The fourth electron miniband of a CdZnSe/ZnSe superlattice with eight layers in 21 nm

At zero in-plane momentum, an electron's envelope u(z) has H = −(d/dz) p (d/dz) + V, with p = (38.1/m) meV nm² for a relative mass m. These model layers repeat without end:

layer | material | d (nm) | V (meV) | m
1 | ZnSe | 1.5 | 250 | 0.16
2 | Cd0.3Zn0.7Se | 5 | 0 | 0.14
3 | Cd0.15Zn0.85Se | 1.5 | 120 | 0.15
4 | ZnSe | 1.5 | 250 | 0.16
5 | Cd0.3Zn0.7Se | 4 | 0 | 0.14
6 | ZnSe | 2 | 250 | 0.16
7 | Cd0.3Zn0.7Se | 3.5 | 0 | 0.14
8 | Cd0.15Zn0.85Se | 2 | 120 | 0.15

Enclose miniband 4 for all Bloch vectors, in meV.

All bounds are rounded outwards (lower ones down, upper ones up). Widths, gaps and percentages come from the printed bounds.

A free (Neumann) cut lets u jump, so it can only lower the levels. A hard (Dirichlet) one forces u = 0, and can only raise them. Neither leaves any dependence on the Bloch vector. Cutting all eight interfaces leaves boxes with levels V + p(jπ/d)², from j = 0 if free and j = 1 if hard. Here p ≈ 238.125, 272.14, 254.0, 238.125, 272.14, 238.125, 272.14, 254.0 and pπ²/d² ≈ 1045, 107.4, 1114, 1045, 167.9, 587.5, 219.3, 626.7. Rounded outwards, the free levels start 0, 0, 0, 107, 120 and the hard ones 108, 168, 220, 430, 672.

Cutting through the middles of layers 1, 4 and 6 leaves three wells.

between layers | lowest free levels ≥ | lowest hard levels ≤
1 and 4 | 38.3, 143.1, 276.0 | 52.2, 200.7, 420.4
4 and 6 | 51.9, 204.0 | 86.3, 344.2
6 and 1 | 59.8, 188.6 | 76.1, 267.8

Sorted, these put miniband 4 in [143.1, 200.7] and miniband 5 above 188.6, which doesn't separate them.

Each level is certified by a count. A layer's solution with end values u and w gives ⟨H − E⟩ = a(u² + w²) − 2buw, where q = √(|E − V|/p), a = pq cot qd and b = pq/sin qd (hyperbolic if E < V). Adding these forms gives an exact Schur complement, a cyclic matrix in which neighbouring interfaces couple by −b (the last by +b if u is antiperiodic). So the levels below E number Σ ⌊qd/π⌋, over layers with E > V, plus that matrix's negative pivots (Wittrick–Williams).

By Floquet theory the bottom of miniband 4 is the fourth antiperiodic level. At E = 160.2, with p and q unrounded in the later columns:

layer | E − V | q | qd | a | b
1 | −89.8 | 0.6141 | 0.921 | 201.299 | 138.339
2 | 160.2 | 0.7672 | 3.836 | 250.619 | −326.201
3 | 40.2 | 0.3978 | 0.597 | 148.739 | 179.817
4 | −89.8 | 0.6141 | 0.921 | 201.299 | 138.339
5 | 160.2 | 0.7672 | 3.069 | −2870.112 | 2877.697
6 | −89.8 | 0.6141 | 1.228 | 173.660 | 93.671
7 | 160.2 | 0.7672 | 2.685 | −425.446 | 473.921
8 | 40.2 | 0.3978 | 0.796 | 98.996 | 141.460

From the interface before layer 1, the diagonal is 300.295, 451.918, 399.358, 350.038, −2668.813, −2696.452, −251.786, −326.450 and the corner entry 141.460. These rounded entries have pivots 300, 388, 125, 91.9, −2877, 182, −300, 0.77, of the same signs as the exact ones, so the count is 1 + 2 = 3 and the bottom is above 160.2.

The top of miniband 4 is the fourth periodic level. At E = 163.9:

layer | E − V | q | qd | a | b
1 | −86.1 | 0.6013 | 0.902 | 199.63 | 139.11
2 | 163.9 | 0.7761 | 3.880 | 231.92 | −313.67
3 | 43.9 | 0.4157 | 0.624 | 146.79 | 180.83
4 | −86.1 | 0.6013 | 0.902 | 199.63 | 139.11
5 | 163.9 | 0.7761 | 3.104 | −5646.87 | 5650.81
6 | −86.1 | 0.6013 | 1.203 | 171.59 | 94.56
7 | 163.9 | 0.7761 | 2.716 | −466.14 | 511.75
8 | 43.9 | 0.4157 | 0.831 | 96.29 | 142.91

From the interface before layer 1, the diagonal is 295.92, 431.55, 378.71, 346.42, −5447.24, −5475.28, −294.55, −369.85 and the corner entry −142.91. These rounded entries have pivots 296, 366, 110, 49.2, −5841, −8.4, 772, −170, of the same signs as the exact ones, so the count is 1 + 3 = 4 and the top is below 163.9.

Bisecting on the same count gives the levels for each choice of cut:

cut at | bottom ≥ | top ≤ | excess over the last row's width | time
every interface | 107 | 430 | 8823% | –
every barrier | 143.1 | 200.7 | 1491% | 0.3 s
middle of layer 1 only | 151.1 | 184.0 | 809% | 55 ms on average
middle of layer 2 only | 74 | 177 | 2745% | –
middle of layer 3 only | 146.3 | 196.9 | 1298% | –
middle of layer 4 only | 153.9 | 170.5 | 359% | –
middle of layer 5 only | 77 | 209 | 3546% | –
middle of layer 6 only | 160.20 | 163.82 | none to these digits | –
middle of layer 7 only | 85 | 199 | 3049% | –
middle of layer 8 only | 155.4 | 166.7 | 212% | –
no cut | 160.20 | 163.82 | – | 50 ms

The free cut in layer 1 loses about 9.1 at the bottom. Adding γu² just after it and subtracting γu² just before it changes nothing in the uncut crystal, but makes the bound 156.79 at γ = 45, 160.20 at γ = 90 and 104.92 at γ = 180 meV nm. These γ are chosen from the uncut crystal's edge state, as about half, once and twice its p(du/dz)/u ≈ 90.5 there.

With no cut, the bottom is also at most 160.21 and the top at least 163.81, so the width lies in [3.60, 3.62]. Miniband 3 ends in [74.85, 74.86], so the gap below lies in [85.34, 85.36]. Miniband 5 starts in [209.77, 209.78], so the gap above lies in [45.95, 45.97].